A lower bound from overlapping impurity models for an open chain of 11 sites in the Hubbard model

The 11 sites have one orbital each, and the 10 bonds are 1–2–…–11. The Hamiltonian is H = −t Σ hᵢⱼ + U Σ nᵢ↑nᵢ↓, where hᵢⱼ = Σσ (c†ᵢσ cⱼσ + h.c.) hops along a bond. Here t = 1 and U = 2, so energies are in units of t.

We bound E₀, the lowest energy of this finite lattice model with 11 electrons, by writing H as small impurity models plus free electrons.

Bounds are rounded outwards (lower ones down, upper ones up). Gaps and their percentages come from the printed numbers.

The one-electron levels are ±1.932, ±1.732, ±1.414, ±1, ±0.518 and 0, so 11 free electrons leave an open shell, with one in the orbital at 0. The best determinant found gives −7.952 and a Lanczos vector of spin 1/2 over 213,444 determinants gives E₀ ≤ −8.670. The difference, 0.718, serves as the correlation energy.

Let P be the spin-summed density matrix of free electrons at a temperature τ. For τ = 0.5, the best of seven tried for single sites, the chemical potential is 0.00 and the occupations, each rounded from its full value, are 1.96, 1.94, 1.89, 1.76, 1.48, 1.00, 0.52, 0.24, 0.11, 0.06 and 0.04. In P, site i is tied to just one other orbital, its bath fᵢ ∝ Σ Pᵢⱼcⱼ over j ≠ i. Since 2n↑n↓ = (n − 1)² + (n − 1), we take from H, for each site, the two-orbital piece (nᵢ − 1)² − vΣσ(c†ᵢσfᵢσ + h.c.), with fᵢ normalized. What remains has no interaction, and the lowest energies of all the parts add up to a lower bound, although the fᵢ overlap. A piece's lowest energy is 0.5 − √(0.25 + 4v²). Below, fᵢ is row i of 100P, rounded and without its smallest entries, for the first of the equivalent sites; v is tuned; and the slack is the piece's mean in the symmetry-averaged trial state less its bound.

sites | fᵢ ∝ | v | energy ≥ | slack
1, 11 | 65c₂ − 12c₄ + 3c₆ | 0.31 | −0.2965 | 0.069
2, 10 | 65c₁ + 54c₃ − 9c₅ | 0.64 | −0.8742 | 0.052
3, 9 | 56c₄ + 54c₂ − 10c₆ | 0.38 | −0.4098 | 0.112
4, 8 | 56c₃ + 56c₅ − 12c₁ − 9c₇ | 0.51 | −0.6360 | 0.069
5, 7 | 56c₄ + 56c₆ − 9c₂ − 9c₈ | 0.45 | −0.5296 | 0.110
6 | 56c₅ + 56c₇ − 10c₃ − 10c₉ + 3c₁ + 3c₁₁ | 0.49 | −0.6002 | 0.070

The 11 pieces add up to at least −6.0924. H's one-body matrix less theirs has eigenvalues e = ±0.820, ±0.605, ±0.329, ±0.090, ±0.0002 and 0, and the remainder is Σ e(n − 1) over those orbitals. With 11 electrons Σ e(n − 1) is at least −3.689, so E₀ ≥ −3.689 − 6.0924 = −9.7814. The 11 pieces' slacks add up to 0.894, which is 80% of the 1.1114 between this and the upper bound.

With P unrounded, τ sets how far the baths reach. A piece can also be a bond with its baths (orthogonalized to it and each other), any one-body terms and tuned shares of U. Each bound is found and verified in about 0.08 s for sites and 0.3 s for bonds, and gaps are shares of the correlation energy.

τ | neighbours' share of Σ Pᵢⱼ², i ≠ j | E₀ ≥ from 11 sites | gap | E₀ ≥ from 10 bonds | gap
0.1 | 89% | −10.088 | 197% | −9.404 | 102%
0.2 | 92% | −9.979 | 182% | −9.328 | 92%
0.3 | 94% | −9.857 | 165% | −9.222 | 77%
0.5 | 98% | −9.776 | 154% | −9.077 | 57%
0.7 | 99% | −9.819 | 160% | −9.030 | 50%
1 | 99.6% | −9.918 | 174% | −9.075 | 56%
2 | >99.9% | −10.062 | 194% | −9.151 | 67%

At τ = 0.7, the 9 connected triples with their baths (up to six orbitals, 8.8 s) give E₀ ≥ −8.859, a gap of 26%. Without baths, the bounds and gaps are −13.192 (630%) for sites, −11.662 (417%) for bonds, −9.768 (153%) for triples and −9.114 (62%) for connected sets of four. At best, −8.859 ≤ E₀ ≤ −8.670. At other U, the best of those temperatures give:

U | best determinant | E₀ ≤ | τ | E₀ ≥ from sites | gap | τ | E₀ ≥ from bonds | gap
0.5 | −11.839 | −11.891 | 0.1 | −12.172 | 540% | 0.2 | −12.013 | 235%
1 | −10.498 | −10.703 | 0.3 | −11.281 | 282% | 0.5 | −10.947 | 119%
4 | −4.717 | −5.897 | 2 | −7.402 | 128% | 1 | −6.290 | 33%
8 | −2.464 | −3.369 | 2 | −4.636 | 140% | 2 | −3.640 | 30%